A ladder of bounds on the lowest ¹Σ⁺, ³Σ⁺ and ³Π levels of NeHe¹⁰⁺ at R = 0.5 bohr

Two electrons move in the continuum around fixed nuclei: Ne and He are a distance R apart, where R = 0.5. In atomic units Ĥ = h₁ + h₂ + 1/r₁₂, with h = −∇²/2 − 10/r_Ne − 2/r_He. Energies omit the nuclear repulsion, 20/0.5 = 40. The point group is C∞v, of whose rotations about the z axis only multiples of 45° are used to sort the states. In each of the sectors ¹Σ⁺ (totally symmetric), ³Σ⁺ and ³Π (transforming like x), the levels are E₀ ≤ E₁ ≤ …, with each multiplet counted once. Enclose E₀.

Bounds are rounded outwards (lower ones and ρ down, upper ones up). Percentage gaps come from the printed numbers.

The simplest bound unites the centres. With the hydrogen-like g_A = −∇²/2 − 12/r_A, h = (5/6)g_Ne + (1/6)g_He, so dropping the repulsion and filling each g's shells gives at least −144 for singlets (1s²) and −90 for triplets (1s 2s). The states of h below −6.2 are counted by the eigenvalues above 1 of its Birman–Schwinger kernel. Expanding that in 1300 Sturmians, with a bound on the rest, shows that eigenvalue number 15 is at most 0.886, so there are only 14: 6×σ + 3×π + δ. Gaussian orbitals |i⟩ approximate those, and 6×σ + 3×π + δ more, marked °, allow for correlation. Bounds on their residuals prove h ≥ Σ eᵢ|i⟩⟨i| − 6.2(1 − P), where P projects on all 28. These are the main ones used below, with their radius about the centre of charge, their mean inverse distance from each kind of centre (which shows where they sit) and their e:

orbital | √⟨r²⟩ | ⟨1/r_Ne⟩ | ⟨1/r_He⟩ | e
1σ | 0.191 | 9.99 | 2.02 | −54.020
2σ | 0.488 | 2.63 | 3.47 | −18.557
1π | 0.519 | 2.61 | 1.70 | −15.784
3σ | 0.632 | 2.59 | 1.24 | −14.922
4σ | 0.88 | 1.52 | 1.83 | −8.694
2π | 0.95 | 1.33 | 1.39 | −8.074
5σ | 1.1 | 1.23 | 1.38 | −8.056
3π | 1.2 | 1.21 | 0.93 | −7.330
4π° | 0.99 | 2.00 | 1.27 | −2.483

¹Σ⁺ has 12·13/2 (σ⊗σ) + 6·7/2 (π⊗π) + 2·3/2 (δ⊗δ) = 102 configurations. ³Σ⁺ has 12·11/2 (σ⊗σ) + 6·5/2 (π⊗π) + 2·1/2 (δ⊗δ) = 82 configurations. ³Π has 12·6 (σ⊗π) + 6·2 (π⊗δ) = 84 configurations. Without repulsion a configuration has its bare energy, the sum of its e. A state with an electron outside P is only known to lie above −54.020 − 6.2 = −60.220, a ceiling on every bound from these orbitals. Bazley's projection restores part of the repulsion: by Cauchy–Schwarz, 1/r₁₂ is at least the operator that is (Q r₁₂ Q)⁻¹ on a set Q of configurations and 0 elsewhere, so that replacement lowers every level.

Alone in Q, a configuration is lifted by 1/⟨r₁₂⟩, which is less than its true ⟨1/r₁₂⟩, while the others stay at their bare energies. The lowest few are:

sector | configuration | bare | ⟨r₁₂⟩ | bare + 1/⟨r₁₂⟩ | ⟨1/r₁₂⟩
¹Σ⁺ | (1σ)² | −54.020 − 54.020 = −108.040 | 0.2189 | −103.47 | 6.25
¹Σ⁺ | 1σ 2σ | −54.020 − 18.557 = −72.577 | 0.5073 | −70.61 | 2.64
¹Σ⁺ | 1σ 3σ | −54.020 − 14.922 = −68.942 | 0.5636 | −67.17 | 2.49
¹Σ⁺ | 1σ 4σ | −54.020 − 8.694 = −62.714 | 0.8521 | −61.54 | 1.53
³Σ⁺ | 1σ 2σ | −54.020 − 18.557 = −72.577 | 0.5314 | −70.70 | 2.22
³Σ⁺ | 1σ 3σ | −54.020 − 14.922 = −68.942 | 0.5789 | −67.21 | 2.06
³Σ⁺ | 1σ 4σ | −54.020 − 8.694 = −62.714 | 0.8564 | −61.55 | 1.45
³Σ⁺ | 1σ 5σ | −54.020 − 8.056 = −62.076 | 1.088 | −61.16 | 1.14
³Π | 1σ 1π | −54.020 − 15.784 = −69.804 | 0.5152 | −67.86 | 2.34
³Π | 1σ 2π | −54.020 − 8.074 = −62.094 | 0.9185 | −61.01 | 1.30
³Π | 1σ 3π | −54.020 − 7.330 = −61.350 | 1.126 | −60.46 | 1.14
³Π | 1σ 4π° | −54.020 − 2.483 = −56.503 | 0.8451 | −55.32 | 1.84

With Q made of all configurations of the lowest orbitals (7.1 s in all), each sector's first two levels are bounded as follows:

orbitals | size of Q in ¹Σ⁺ | E₀ ≥ | E₁ ≥ | size of Q in ³Σ⁺ | E₀ ≥ | E₁ ≥ | size of Q in ³Π | E₀ ≥ | E₁ ≥
1 | 1 | −103.473 | −72.577 | 0 | −72.577 | −68.942 | 0 | −69.804 | −62.094
2 | 3 | −103.406 | −70.567 | 1 | −70.696 | −68.942 | 0 | −69.804 | −62.094
4 | 4 | −103.395 | −70.561 | 1 | −70.696 | −68.942 | 2 | −67.860 | −62.094
5 | 7 | −103.304 | −70.555 | 3 | −70.681 | −67.199 | 3 | −67.849 | −62.094
8 | 13 | −103.296 | −70.514 | 7 | −70.650 | −67.196 | 8 | −67.832 | −61.350
14 | 28 | −103.254 | −70.458 | 18 | −70.609 | −67.129 | 21 | −67.766 | −60.991
21 | 61 | −103.071 | −70.290 | 46 | −70.505 | −67.014 | 50 | −67.647 | −60.879
28 | 102 | −102.382 | −70.122 | 82 | −70.425 | −66.943 | 84 | −67.552 | −60.868

For a normalized ψ of K symmetrized correlated Gaussians, λ = ⟨Ĥ⟩ is an upper bound and r = (Ĥ − λ)ψ is the residual. If λ < ρ ≤ E₁, then (Ĥ − E₀)(Ĥ − ρ) ≥ 0, which gives Temple's E₀ ≥ λ − ‖r‖²/(ρ − λ). Even with half its kinetic energy, h is certified to stay above −107. So with T the electrons' kinetic energy and any s > 0, Ĥ + c ≥ (T + s)/2 for c = 214 + s/2. Dividing the product by Ĥ + c discounts the residual's short wavelengths, and gives the weighted bound E₀ ≥ λ − μ(ρ + c)/(ρ − λ) for a certified μ ≥ 2⟨r|(T + s)⁻¹|r⟩. Both norms are rounded up far enough to cover the rounding of λ.

¹Σ⁺ has ρ = −70.13, s = 50 and c = 239:

K | λ | ‖r‖² | μ | Temple's bound | weighted bound | seconds
2 | −99.822 | 5070 | 4.68 | −270.6 | −126.439 | 0.07
4 | −101.442 | 3430 | 1.18 | −211.0 | −107.806 | 0.1
8 | −101.903 | 1130 | 0.0962 | −137.5 | −102.415 | 0.3
16 | −101.9393 | 581 | 0.0119 | −120.3 | −102.0025 | 0.6
32 | −101.94396 | 195 | 0.000997 | −108.08 | −101.94926 | 1.2
64 | −101.944328 | 76.1 | 5.71×10⁻⁵ | −104.34 | −101.944632 | 3.1
128 | −101.9443471 | 47.3 | 5.79×10⁻⁶ | −103.44 | −101.9443779 | 8.8

In the last row ρ − λ = 31.8143471, so the weighted bound subtracts 5.79×10⁻⁶·168.87/31.8143471 ≤ 0.0000308.

³Σ⁺ has ρ = −66.95, s = 50 and c = 239:

K | λ | ‖r‖² | μ | Temple's bound | weighted bound | seconds
4 | −69.367 | 2260 | 1.39 | −1004.5 | −168.312 | 0.1
8 | −70.074 | 1630 | 0.572 | −591.9 | −101.577 | 0.2
16 | −70.345 | 765 | 0.111 | −295.7 | −75.971 | 0.6
32 | −70.396 | 381 | 0.0156 | −181.0 | −71.175 | 1.5
64 | −70.4028 | 135 | 0.00113 | −109.6 | −70.4592 | 3.4
128 | −70.40326 | 57.4 | 9.78×10⁻⁵ | −87.1 | −70.40814 | 8.7
256 | −70.40329 | 33.6 | 2.14×10⁻⁵ | −80.14 | −70.40436 | 29

In the last row ρ − λ = 3.45329, so the weighted bound subtracts 2.14×10⁻⁵·172.05/3.45329 ≤ 0.00107.

³Π has ρ = −60.87, s = 50 and c = 239 (its Gaussians also reach ³Φ, which Bazley's bound puts above −60.220):

K | λ | ‖r‖² | μ | Temple's bound | weighted bound | seconds
2 | −65.394 | 2810 | 3.48 | −686.6 | −202.418 | 0.07
4 | −66.997 | 2040 | 0.996 | −400.0 | −95.954 | 0.2
8 | −67.447 | 1090 | 0.163 | −233.2 | −71.862 | 0.4
16 | −67.512 | 476 | 0.0250 | −139.2 | −68.183 | 0.9
32 | −67.5243 | 150 | 0.00257 | −90.1 | −67.5931 | 2.1
64 | −67.5252 | 99.7 | 0.000511 | −82.6 | −67.5389 | 6.1
128 | −67.52543 | 42.7 | 0.000107 | −73.95 | −67.52830 | 14

In the last row ρ − λ = 6.65543, so the weighted bound subtracts 0.000107·178.13/6.65543 ≤ 0.00287.

Here are the lower bounds together. In brackets is each one's gap to the best upper bound, relative to the ionization energy (the ion's ground energy, from a separate trial function, less this level's upper bound: −54.016 + 101.944 = 47.928 for ¹Σ⁺, −54.016 + 70.403 = 16.387 for ³Σ⁺, −54.016 + 67.525 = 13.509 for ³Π).

method | ¹Σ⁺ | ³Σ⁺ | ³Π
united centres | −144 (88%) | −90 (120%) | −90 (166%)
bare | −108.040 (13%) | −72.577 (13%) | −69.804 (17%)
Bazley, one configuration | −103.473 (3.2%) | −70.696 (1.8%) | −67.864 (2.5%)
Bazley, 28 orbitals | −102.382 (0.91%) | −70.425 (0.13%) | −67.552 (0.20%)
Temple | −103.44 (3.1%) | −80.14 (59%) | −73.95 (48%)
weighted | −101.9443779 (0.000064%) | −70.40436 (0.0065%) | −67.52830 (0.021%)
E₀ ∈ | [−101.9443779, −101.9443471] | [−70.40436, −70.40329] | [−67.52830, −67.52543]

³Σ⁺ − ¹Σ⁺ is in [31.5399871, 31.5410879], and the first row whose bound on ³Σ⁺ proves that order is "united centres". ³Π − ¹Σ⁺ is in [34.4160471, 34.4189479], and the first row whose bound on ³Π proves that order is "united centres". Adding 40 for the centres puts ¹Σ⁺ above −61.945, at least 31.902 above separated ground-state Ne⁸⁺ + He²⁺ (at most −(10 − 5/16)² ≤ −93.847, by a screened 1s² trial function). Adding 40 for the centres puts ³Σ⁺ above −30.405, at least 21.595 above separated ground-state Ne⁹⁺ + He⁺ (−50 − 2 = −52). The lowest triplet is ³Σ⁺, as the same methods give ³Π ≥ −67.52830, ³Δ ≥ −60.490 and at least −60.220 in every other sector. The last trial functions have these means, which are not bounds (Σ runs over the electrons, and equivalent centres are averaged):

state | kinetic energy | r₁₂ | 1/r₁₂ | Σ1/r_Ne | Σ1/r_He
¹Σ⁺ | 93.808 | 0.230 | 5.932 | 19.360 | 4.041
³Σ⁺ | 63.134 | 0.556 | 2.117 | 12.474 | 5.460
³Π | 61.551 | 0.547 | 2.207 | 12.392 | 3.682